Sharing the kinetic energy among the terms of a Song–Lin-type potential for strangeonium

In the continuum in three dimensions, H = −2∇² + V(r), in GeV and GeV⁻¹, for two quarks of mass 0.5, with V(r) = −0.6/√r + 0.5√r. Bound the lowest level E for ℓ = 0, ℓ = 1 and ℓ = 3 by splitting H into two one-term problems. Errors, in brackets, are relative to the kinetic energy.

Bounds are rounded outwards (lower ones down, upper ones up), and the scaled levels ε are rounded down. Errors come from the printed numbers.

Give each term a share x of T = −2∇². The lowest level of a sum is at least the sum of the lowest levels, which by scaling are 2·0.3^(4/3) ε/x^(1/3) for −0.6/√r and 2·0.25^(4/5) x^(1/5) ε for 0.5√r. Each ε is the level for coefficients of unit size. It depends on λ, where the centrifugal term is (λ² − ¼)/r². Validated node counts bound ε from below. The best shares make ⟨T⟩ equal in the pieces' own ground states. Next, λ²/r² can have its own shares y, so that a piece's kinetic part is proportional to x(−d²/dr² − 1/(4r²)) + yλ²/r², and its own λ is λ√(y/x). The best y make the pieces agree on ⟨1/r²⟩ too. Moments are uncertified, as is a piece's slack, which is its energy in the true state minus its lowest level. Errors are measured from the middle of the true level's interval.

For ℓ = 0, λ = 0.5, and the true level has 0.8655876 < E < 0.8655877, ⟨T⟩ ≈ 0.315 and ⟨1/r²⟩ ≈ 0.251. With ε = −0.438042 and 1.83339, equal shares give −0.2217 + 1.0530, or E ≥ 0.831 (11%), and ⟨T⟩ ≈ 0.148 and 0.421. Shares 0.283 and 0.717 give −0.26799 + 1.13172, or E ≥ 0.8637 (0.60%), with ⟨T⟩ ≈ 0.316 and 0.316, and ⟨1/r²⟩ ≈ 0.280 and 0.240. With both kinds of share:
term | x | y | own λ | ε | level | ⟨1/r²⟩ | share of slack
−0.6/√r | 0.24 | 0.347 | 0.60121 | −0.413638 | −0.267347 | 0.252 | 76%
0.5√r | 0.76 | 0.653 | 0.46347 | 1.81284 | 1.132151 | 0.251 | 24%
This sums to E ≥ 0.86480 (0.25%), so y removes 58% of the error. The radial function exp(−½(r/b)²) has ⟨H⟩ ≈ 3/b² − 0.613659/√b + 0.518526√b. At b = 3.09 that is 0.3142 − 0.3491 + 0.9115, so E ≤ 0.877 (3.6%). The radial function exp(−½(r/b)^1.5) has ⟨H⟩ ≈ 1.6926474/b² − 0.5416472/√b + 0.59531967√b. At b = 2.32 that is 0.3144782 − 0.3556088 + 0.9067639, so E ≤ 0.865634 (0.015%).

For ℓ = 1, λ = 1.5, and the true level has 1.2558192 < E < 1.2558193, ⟨T⟩ ≈ 0.358 and ⟨1/r²⟩ ≈ 0.0526. With ε = −0.286611 and 2.30049, equal shares give −0.1450 + 1.3213, or E ≥ 1.176 (22%), and ⟨T⟩ ≈ 0.0967 and 0.529. Shares 0.187 and 0.813 give −0.201312 + 1.456198, or E ≥ 1.25488 (0.26%), with ⟨T⟩ ≈ 0.359 and 0.358, and ⟨1/r²⟩ ≈ 0.0564 and 0.0518. With both kinds of share:
term | x | y | own λ | ε | level | ⟨1/r²⟩
−0.6/√r | 0.14 | 0.211 | 1.8415 | −0.259451 | −0.200696 | 0.0527
0.5√r | 0.86 | 0.789 | 1.4367 | 2.27502 | 1.456354 | 0.0526
This sums to E ≥ 1.25565 (0.047%), so y removes 82% of the error. The radial function r exp(−½(r/b)^1.5) has ⟨H⟩ ≈ 2.429667/b² − 0.4319408/√b + 0.7220973√b. At b = 2.6 that is 0.3594182 − 0.2678783 + 1.1643469, so E ≤ 1.255887 (0.019%).

For ℓ = 3, λ = 3.5, and the true level has 1.7506046 < E < 1.7506047, ⟨T⟩ ≈ 0.431 and ⟨1/r²⟩ ≈ 0.0144. With ε = −0.184006 and 2.95445, equal shares give −0.0931 + 1.6969, or E ≥ 1.603 (34%), and ⟨T⟩ ≈ 0.0621 and 0.679. Shares 0.117 and 0.883 give −0.15111064 + 1.90130061, or E ≥ 1.75018 (0.099%), with ⟨T⟩ ≈ 0.431 and 0.431, and ⟨1/r²⟩ ≈ 0.0149 and 0.0143. With both kinds of share:
term | x | y | own λ | ε | level | ⟨1/r²⟩
−0.6/√r | 0.079 | 0.125 | 4.4026 | −0.161224 | −0.1509196 | 0.0144
0.5√r | 0.921 | 0.875 | 3.4115 | 2.92995 | 1.9014904 | 0.0144
This sums to E ≥ 1.750570 (0.0080%), so y removes 92% of the error. The radial function r³ exp(−½(r/b)^1.5) has ⟨H⟩ ≈ 3.647202/b² − 0.3432661/√b + 0.89175457√b. At b = 2.91 that is 0.4306990 − 0.2012262 + 1.5212193, so E ≤ 1.750693 (0.020%).